The spin of seven strongly repelling electrons on an eight-dot piece of the triangular lattice

The dots, with one orbital each, lie on a triangular grid:

   1   2   3
 4   5   6   7
   8

The 13 nearest-neighbour bonds are 1–2–3, 4–5–6–7, 1–4, 1–5, 2–5, 2–6, 3–6, 3–7, 4–8 and 5–8. The Hamiltonian is H = −t Σ hᵢⱼ + U Σ nᵢ↑nᵢ↓, where hᵢⱼ = Σσ (c†ᵢσ cⱼσ + h.c.) hops along a bond. Here t = −1, so energies are in units of |t|.

This finite Hubbard model holds seven electrons, and E(S) is its lowest energy with total spin S. Which spin does the ground state have at large U, and from which U on can that be proved?

Each U that suffices for the proof is rounded up, as are bounds marked ≤, and any U up to which a trial state wins is rounded down. Ratios and percentages come from the printed numbers.

The one-electron levels are −1.92907, −1.84210, −1.28130, −0.68762, −0.28045, 0.48001, 2.02430 and 3.51624. The fully polarized state fills the lowest seven, for an energy of −3.5162 at any U. There is one hole, and the product of the matrix elements −t is positive around every loop, so Nagaoka's theorem puts that state among the lowest at U = ∞. Let T be the hopping, P project on states with no doubly occupied dot, and Q = 1 − P. At U = ∞ only PTP is left.

S | multiplets in P | in Q | lowest of T | lowest of PTP
1/2 | 112 | 2240 | −10.7926 | −3.3883
3/2 | 112 | 1232 | −9.7917 | −3.4434
5/2 | 48 | 168 | −7.4696 | −3.4842
7/2 | 8 | 0 | −3.5162 | −3.5162

The octet wins at U = ∞, and since that state feels no repulsion, its energy E* ≈ −3.5162 is an upper bound at every U. For another spin, let γ be the height of PTP above E*, and κ the depth of T below E*, so that Q(H − E*)Q ≥ U − κ. With B = QTP, the Schur complement shows that this spin lies above E* once U > κ + ‖B(PTP − E*)⁻¹B†‖, and more crudely once U > κ + ‖B‖²/γ. For S = 5/2 the crude value is about 3.9534 + 15.58/0.0320. Keeping all of QHQ gives the exact U at which the spin passes E*. Each value is rounded up and verified (8.4 s in all), and covers every larger U.

S | κ | γ | ‖B‖² | U that suffices: crude | with the resolvent | with all of QHQ
1/2 | 7.2764 | 0.1279 | 27.37 | 222 | 67.9 | 59.7
3/2 | 6.2755 | 0.0728 | 23.05 | 323 | 73.2 | 66.1
5/2 | 3.9534 | 0.0320 | 15.58 | 491 | 76.4 | 71.6

So the ground state is an octet for every U ≥ 71.6. The crude test asks for 6.9 times that, and the resolvent for 1.07 times. Trial states show where full polarization fails. Moving the top electron to the lowest orbital with its spin reversed gains 3.9534, and costs U times the double occupancy Σ⟨nᵢ↑⟩⟨nᵢ↓⟩ = 0.8013×0.2543 + 0.7840×0.1665 + 0.6981×0.0167 + 0.7166×0.0625 + 0.6877×0.0991 + 0.6941×0.2192 + 0.7893×0.0960 + 0.8288×0.0857 ≈ 0.758. A Gutzwiller factor g on the doubly occupied amplitudes trades one for the other.

g | ⟨T⟩ − E* ≤ | double occupancy ≤ | beats E* for U <
1 | −3.9533 | 0.75787 | 5.21
0.7 | −3.7879 | 0.60532 | 6.25
0.5 | −3.3001 | 0.43899 | 7.51
0.3 | −2.1728 | 0.21979 | 9.88
0.2 | −1.3043 | 0.11127 | 11.72
0.1 | −0.2954 | 0.03035 | 9.73
0.05 | 0.2173 | 0.00777 | never

The best state with one reversed spin beats E* up to U = 71.5. The threshold for full polarization therefore lies between 71.5 and 71.6. The table's best Gutzwiller state gets to 16% of the latter. Uncertified values of E(S) − E*, for the spins that depend on U, are:

U | S = 1/2 | S = 3/2 | S = 5/2
2 | −4.724 | −4.085 | −2.642
5 | −2.549 | −2.206 | −1.464
10 | −1.196 | −1.059 | −0.680
20 | −0.421 | −0.383 | −0.247
50 | −0.029 | −0.033 | −0.034
100 | 0.054 | 0.026 | 0.010
200 | 0.091 | 0.050 | 0.021

Other electron numbers N < 8 go the same way.

N | E* | other S | κ | γ | ‖B‖² | U with the resolvent | with all of QHQ
2 | −3.7712 (S = 1) | 0 | 0.0869 | 0.2642 | 14.93 | 4.59 | 0.73
3 | −5.0525 (S = 3/2) | 1/2 | 0.6477 | 0.1220 | 16.23 | 14.7 | 10.8
4 | −5.7401 (S = 2) | 0 | 1.8022 | 0.1669 | 24.11 | 23.3 | 18.8
4 | the same | 1 | 1.2414 | 0.0400 | 16.78 | 52.1 | 48.1
5 | −6.0205 (S = 5/2) | 1/2 | 2.8031 | 0.1124 | 25.13 | 36.4 | 31.2
5 | the same | 3/2 | 1.6487 | 0.0555 | 16.79 | 35.4 | 31.1
6 | −5.5405 (S = 3) | 0 | 4.5644 | 0.1677 | 27.49 | 35.9 | 29.4
6 | the same | 1 | 3.9708 | 0.1188 | 25.17 | 35.9 | 29.9
6 | the same | 2 | 2.4091 | 0.0593 | 16.42 | 35 | 30.5